The 0–0 Franck–Condon factor for ³¹P³²S → ³¹P³²S⁺

In the photoionization of ³¹P³²S, each electronic state has a vibrational Hamiltonian H = −B d²/dρ² + V on ρ = r/rₑ > 0, where r is the bond length and z = 1 − 1/ρ. In cm⁻¹, for the reduced mass 15.733 u, without rotation or electron spin:

³¹P³²S (²Π): rₑ = 1.912 Å, B = 0.2931, V = 462500z² − 547000z³ − 892000z⁴ − 691000z⁵ + 33000000z⁶, fitted to CCSD(T)/def2-TZVPP energies from 1.71 to 2.19 Å.
³¹P³²S⁺ (¹Σ⁺): rₑ = 1.841 Å, B = 0.3161, V = 558000z² − 650000z³ − 1100000z⁴ + 310000z⁵ + 40000000z⁶, fitted to CCSD(T)/def2-TZVPP energies from 1.65 to 2.09 Å.

Outside those ranges each V is only made to keep a single well. These rounded numbers define the problem. Use energy bounds to enclose q, the squared overlap in r of the two exact ground states. All claims are about this model, not about experiment.

Bounds, including any figure marked "at least", are rounded outwards (lower ones down, upper ones up), with Eckart's ε − L and α rounded up, and β − L down. Percentages, ratios and ⟨V⟩ (as ε less the kinetic energy) come from the printed numbers, but ε − L for several functions does not.

If a trial state has energy ε, and L ≤ E₀ and ε < β ≤ E₁, then Eckart's inequality limits its angle α from the ground state: sin²α ≤ (ε − L)/(β − L), in radians. A better L is Temple's, ε − σ²/(β − ε), where σ² is the energy variance. Kratzer's potential D(z − η)² supplies a first L, and β, through its levels D(1 − η)²(1 − g/n²), with g = D/B and n = v + ½ + √(g + ¼).

For ³¹P³²S, V ≥ 364500z² (g = 1243600) gives L = 326.7, and V ≥ 367000(z − 0.0008)² − 2 gives β = 978.4. The state ρ^1252.9 exp(−1251ρ) has kinetic energy 0.2931·1251²/2504.8 = 183.129 and ⟨V⟩ ≈ 184.109, so ε ≤ 367.238. Then sin²α ≤ 40.6/651.7, and α ≤ 0.253. Its energy variance is 115.1, so Temple's bound is L = 367.048, which gives sin²α ≤ 0.190/611.3 and α ≤ 0.0177. On a grid, uncertified, α = 0.0049.

For ³¹P³²S⁺, V ≥ 450200(z − 0.00027)² − 0.17 (g = 1424200) gives L = 376.7, and V ≥ 448000z² gives β = 1126.8. The state ρ^1325.87 exp(−1324ρ) has kinetic energy 0.3161·1324²/2650.74 = 209.042 and ⟨V⟩ ≈ 209.919, so ε ≤ 418.961. Then sin²α ≤ 42.3/750.1, and α ≤ 0.240. Its energy variance is 135.0, so Temple's bound is L = 418.769, which gives sin²α ≤ 0.192/708.0 and α ≤ 0.0165. On a grid, uncertified, α = 0.0047.

In r the trial states decay as exp(−654.28870r) and exp(−719.17436r), and peak at 1.9149 and 1.8436 Å. With I(n, k) = Γ(n)/kⁿ their overlap is

I(2579.77, 1373.46306)/√(I(2506.8, 1308.5774)·I(2652.74, 1438.34872)) ≈ 0.62843 ≈ cos 0.89126.

Angles between states obey the triangle inequality, so with Temple's bounds the exact states are 0.89126 ± 0.0342 apart, and 0.361 ≤ q ≤ 0.429. The table's later rows mix in neighbouring powers of ρ, equally on both sides, and θ is the angle between the two trial states.

functions | L from | ε − L of ³¹P³²S | α of ³¹P³²S | ε − L of ³¹P³²S⁺ | α of ³¹P³²S⁺ | θ | q | width/0.395704 | time
1 | Kratzer | 40.6 | 0.253 | 42.3 | 0.240 | 0.8913 | [0.03, 0.85] | 207% | –
1 | Temple | 0.190 | 0.0177 | 0.192 | 0.0165 | 0.89126 | [0.361, 0.429] | 17% | 6 ms
3 | Temple | 0.188 | 0.0176 | 0.191 | 0.0165 | 0.89110 | [0.362, 0.429] | 17% | 8 ms
5 | Temple | 5.54×10⁻⁵ | 0.000302 | 4.89×10⁻⁵ | 0.000263 | 0.8904755 | [0.3951, 0.3963] | 0.30% | 10 ms
7 | Temple | 3.07×10⁻⁶ | 7.09×10⁻⁵ | 2.87×10⁻⁶ | 6.37×10⁻⁵ | 0.8904724 | [0.39556, 0.39583] | 0.068% | 20 ms
9 | Temple | 7.82×10⁻⁹ | 3.58×10⁻⁶ | 5.48×10⁻⁹ | 2.79×10⁻⁶ | 0.890472154 | [0.395691, 0.395704] | 0.0033% | 30 ms

Three functions gain almost nothing over one. From 1 to 9 functions the sum of Temple's two gaps shrinks 2.9×10⁷-fold, but that of the angles, which go as their square roots, only 5400-fold. In the last row ³¹P³²S contributes 56% of the total. Harmonic states exp(−a(r − rₑ)²/2), with a₁ = 343.615 and a₂ = 392.010 Å⁻² and centres 0.071 Å apart, would give q = [2√(a₁a₂)/(a₁ + a₂)]·exp(−0.071²a₁a₂/(a₁ + a₂)) ≈ 0.396441, too high by at least 0.00073. In the Franck–Condon approximation, at least 60.4% of the transitions leave ³¹P³²S⁺ vibrationally excited. The nine functions put the zero-point energies in [367.18466, 367.18467] and [418.90607, 418.90608], so it changes by an amount in [51.72140, 51.72142] cm⁻¹.

Gaps and ratios use the printed bounds unless stated. Intermediate decimals and uncertified values are each rounded from full precision.